Delsarte–Yudin bounds for 95 pure states on ℂP³ with the frame potential (1 − r²)⁵

N = 95 pure states of a system with 4 levels act as classical particles. Unit vectors x and y have the distance r = √(1 − |⟨x,y⟩|²). The energy E sums (1 − r²)⁵ over all 4465 pairs, and E₀ is its minimum.

Bounds are rounded outwards (lower ones down, upper ones up). Gaps come from the printed bounds.

With t = |⟨x,y⟩|², a pair has f(t) = t⁵. The zonal polynomials of ℂP³ are P₁ = (4t − 1)/3, P₂ = (15t² − 10t + 1)/6, P₃ = (56t³ − 63t² + 18t − 1)/10, P₄ = (210t⁴ − 336t³ + 168t² − 28t + 1)/15, … By the addition theorem, each structure factor S_k = 1 + (2/95) Σ_pairs P_k(t) is a sum of squares. For h = Σ c_k P_k,
E = 4512.5 c₀ − 47.5 h(1) + Σ_pairs (f − h) + 47.5 Σ_(k≥1) c_k S_k,
so E₀ ≥ 4512.5 c₀ − 47.5 h(1) if h ≤ f and c₁, c₂, … ≥ 0.

Where should h touch f? The uniform moments are ⟨t^j⟩ = 1/4, 1/10, 1/20, 1/35, … If S₁ to S_m vanished, a particle's 94 partners would have Σ t^j = 95⟨t^j⟩ − 1 = 91/4, 17/2, 15/4, 12/7, … up to j = m. Rule m, the Gauss or Radau quadrature for these sums, puts w partners at each root t of a polynomial. As f's derivatives are nonnegative, its Hermite interpolant there is an h ≤ f. Each has c_k ≥ 0, and proves E₀ ≥ 47.5 Σ w f. The last column is the rule's own 1 + Σ w P_(m+1)(t), which no real configuration can make negative. All entries are calculated from the unrounded t and w.
m | polynomial | t (w) | f(t) | lower bound | S_(m+1)
1 | 376t − 91 | 0.242 (94) | 0.0008304 | 3.7 | −7.5
2 | t(91t − 34) | 0 (33.11), 0.374 (60.89) | 0, 0.007281 | 21.0 | −3.2
3 | 237t² − 134t + 11 | 0.100 (57.44), 0.466 (36.56) | 9.828×10⁻⁶, 0.02192 | 38.07 | 0.16
At m = 4 the rule needs w = −6.3 at t = 0. Rule 3 has S₅ = 3.1, S₆ = −0.012, S₇ = 0.66, S₈ = 1.5, S₉ = 0.87.

For an explicit h of degree 3, round the nodes to 0.1, 0.1, 0.45, 0.45 (doubled where h is tangent). Calculated unrounded and shown to 5 decimals, f's divided differences are
order 0: 0.00001, 0.00001, 0.01845, 0.01845
order 1: 0.0005, 0.05269, 0.20503
order 2: 0.14913, 0.43525
order 3: 0.8175
h = 0.00001 + 0.0005(t − 0.1) + 0.14913(t − 0.1)² + 0.8175(t − 0.1)²(t − 0.45)
= −0.00223 + 0.05243t − 0.38225t² + 0.8175t³
= 0.01353 + 0.11096 P₁ + 0.21498 P₂ + 0.14598 P₃.
Here f − h = (t − 0.1)²(t − 0.45)² f⁽⁴⁾(ξ)/24 ≥ 0, h(1) = 0.48545 and E₀ ≥ 37.9.

Rule 3 violates S₆ ≥ 0. Linear programs go further, with h ≤ f proved in interval arithmetic.
degree | k > 3 held at S_k ≈ 0 | nearest shells t (w) with w ≥ 0.01, uncertified | lower bound | next S_k ≤ −0.002 (k ≤ 16) | seconds
6 | 6 | 0 (0.12), 0.1 (57.35), 0.466 (36.52) | 38.09 | – | 0.05

The best of 655 numerical descents has, numerically, 95 inequivalent sites, with t from 6×10⁻⁵ to 0.592. Its verified energy gives 38.09 ≤ E₀ ≤ 40.43. Random positions average 79.73, so the correlation energy (the amount that the upper bound saves) is 39.30. Relative to the correlation energy, the gap is 93% at degree 1, 49% at 2, 6.0% at 3 and 6.0% at 6.

Of the remaining gap of 2.34, Σ (f − h) supplies 68.3% (all shares are uncertified, and from unrounded values). Here the trial's pairs are assigned to the relaxed optimum's nearest shell in t:
r | partners, relaxed | partners, trial | share of gap
0.731 | 36.5 | 35.47 | 48.3%
0.949 | 57.4 | 51.01 | 18.3%
1.000 | 0.12 | 7.52 | 1.7%
The S_k supply 31.7%. Forbidding P_k at degree 6 adds the last column to the relative gap. A 0 means zero within the solvers' tolerance.
k | c_k | relaxed S_k | trial S_k | share of gap | loss
1 | 0.110 | 0 | 0.00071 | 0.2% | 97%
2 | 0.215 | 0 | 0.0028 | 1.2% | 81%
3 | 0.138 | 0 | 0.011 | 3.0% | 40%
4 | 0 | 0.16 | 0.62 | 0% | 0
5 | 0 | 3.1 | 2.2 | 0% | 0
6 | 0.0246 | 0 | 0.54 | 27.3% | 0.036%

No slack term can exceed the gap, so a ground state has S₁ ≤ 2.34/(47.5c₁) ≤ 0.45.